The low levels of LiH₆⁸⁺ as a hexagonal pyramid

Nuclei 1–6 (charge 1) are at height z = 0, 1 from the z axis, at azimuths 0°, 60°, …, 300°; nucleus 7 (charge 3) is at (0,0,1). They are held fixed. An electron in ℝ³, at distances r₁, …, r₇ from them, has H = −½Δ − 1/r₁ − … − 1/r₆ − 3/r₇ in atomic units. Which levels lie below −3.645, and in what order?

Bounds are rounded outwards (lower ones down, upper ones up). Gaps come from the printed bounds, as does the estimate's percentage error, which is rounded down.

The point group C₆v makes the sites within {1–6} equivalent. Its 6 symmetry sectors are named here by a function that belongs to each, about the centroid, (s) being the invariant one and φ the azimuth; (x,y) and (xy) are 2-fold. The second level of (s) is called 2(s). One s orbital on each of the 7 sites spans 2×(s), (x,y), (xy) and (cos 3φ), and the 21 p orbitals span 3×(s), 4×(x,y), 3×(xy), 2×(cos 3φ), (sin 3φ) and (sin 6φ).

Charge 3 alone has shells at −9/2, −9/8 and −1/2, and the others add −4.24 at its site. First-order perturbation theory within each shell is uncertified, and its states needn't resemble the true ones. Matched to each sector's levels by rank, it puts 1(s) near −8.738, 2(s) near −5.485, 1(x,y) near −4.545, 3(s) near −3.615, 4(s) near −2.548, 2(x,y) near −2.537 and 1(xy) near −2.423.

By Birman–Schwinger, the levels below −(2.7)²/2 are as many as the eigenvalues above 2.7 of Σ ZᵢPᵢₙ/n, where Zᵢ is site i's charge and Pᵢₙ projects on its shell n of Sturmians (hydrogen orbitals with exponent 2.7) in the inner product of −½Δ + 3.645. Past shell N, replacing 1/n by 0 can only lower that count, and by 1/(N+1) only raise it. The larger count is finite once 9/(N+1) < 2.7, from N = 3 on. Interval arithmetic gives these numbers of levels in each sector, and of states in all:
N | (s) | (x,y) | (xy) | others | states | time
2 | ≥1 | ≥0 | ≥0 | ≥0 | ≥1 | 5 ms
3 | 2–5 | 1–2 | 0–1 | 0–1 | 4–12 | 20 ms
4 | 2–4 | 1–2 | 0–1 | 0 | 4–10 | 20 ms
6 | 4 | 2 | 1 | 0 | 10 | 40 ms
So exactly 10 states, not counting spin, lie below −3.645.

Moving the exponent from 2.7 until a count changes encloses each level E.
level | N=4 (60 ms) | N=8 (0.3 s) | N=13 (2.4 s) | functions | last gap/(−E)
1(s) | [−9.49, −8.10] | [−8.97, −8.74] | [−8.903, −8.840] | 575 | 0.7%
2(s) | [−6.66, −5.75] | [−6.440, −6.342] | [−6.410, −6.381] | 575 | 0.5%
3(s) | [−4.44, −3.61] | [−4.222, −4.176] | [−4.207, −4.194] | 575 | 0.3%
4(s) | [−4.08, −3.16] | [−3.859, −3.809] | [−3.844, −3.831] | 575 | 0.3%
1(x,y) | [−5.79, −5.29] | [−5.722, −5.702] | [−5.7165, −5.7119] | 957 | 0.08%
2(x,y) | [−4.00, −3.06] | [−3.850, −3.824] | [−3.8437, −3.8393] | 957 | 0.1%
1(xy) | [−4.18, −3.15] | [−4.026, −3.998] | [−4.0189, −4.0134] | 951 | 0.1%
Of 14 pairs of levels in different sectors, these columns order 8, 13 and 13. N = 13 proves 1(s) < 2(s) < 1(x,y) < 3(s) < 1(xy) < (4(s), 2(x,y), overlapping).

The counts are also what Lehmann's method needs. If (H−λ)(H+3.645) is negative on the span of m independent trial functions of a sector, the top m of its counted levels lie above λ. With Ritz's upper bounds, even-tempered s, p, d and f Gaussians of that symmetry give
1(s) in [−8.877995, −8.877919], 2(s) in [−6.398780, −6.398682], 3(s) in [−4.20224, −4.20141] and 4(s) in [−3.8407, −3.8385] (169 functions, 11 s);
1(x,y) in [−5.714887, −5.714824] and 2(x,y) in [−3.8436, −3.8422] (180 functions, 37 s).
Taking the better of each pair of bounds, 1(s) < 2(s) < 1(x,y) < 3(s) < 1(xy) < 2(x,y) < 4(s).

The first excitation, to 2(s), costs between 2.47 and 2.48. The first-order estimate wrongly puts 2(x,y) below 1(xy), 4(s) below 1(xy) and 4(s) below 2(x,y). The estimate −2.423 for 1(xy) is at least 39% too high.

With all lengths times 2, N = 13 gives 1(s) in [−6.75, −6.47], 2(s) in [−3.981, −3.955], 1(x,y) in [−3.5867, −3.5792], 3(s) in [−3.052, −3.015], 1(xy) in [−2.977, −2.963], 2(x,y) in [−2.982, −2.965] and 4(s) in [−2.935, −2.874]. These enclosures don't show that any pair changes order.